Pairing the squares of a quadratic Hamiltonian

A particle in the plane has coordinates x, y and momenta p, q, with [x, p] = [y, q] = i. Find the lowest energy E₀ of H = (−2y + p + q)² + (x + q)² + (x + 2y)² + (3y)².

E₀ is rounded down, and the product state's energy is rounded up. Percentages come from the rounded numbers as printed.

Number the squared operators in order, with [Lⱼ, Lₖ] = icⱼₖ. Then Lⱼ² + Lₖ² ≥ |cⱼₖ|, the difference being (Lⱼ ± iLₖ)†(Lⱼ ± iLₖ). The pairings give
  c₁₂ = −1 − 2 = −3 and c₃₄ = 0: H ≥ 3
  c₁₃ = −1 − 2 = −3 and c₄₂ = 3: H ≥ 6
  c₁₄ = −3 and c₂₃ = −2: H ≥ 5

Rotating L₂, L₃ and L₄ keeps H, and turns the first pairing's bound into n·(e ± b) for any unit vector n, where e and b are the two columns above. A rotation of all four makes two pairs that commute with each other, so the best n is sharp. Here e + b = (−3, 0, −5) and e − b = (−3, −6, −1), with squared lengths 34 and 46. So E₀ = √46 > 6.782.

With symmetrized products, H = 2x² + 4xy + 2xq + 17y² − 4yp − 4yq + p² + 2pq + 2q². The best centred product state has √(2·1) + √(17·2 − 2²) = √2 + √30 < 6.892, which is 1.6% too high, while the best plain pairing, 6, is 12% too low.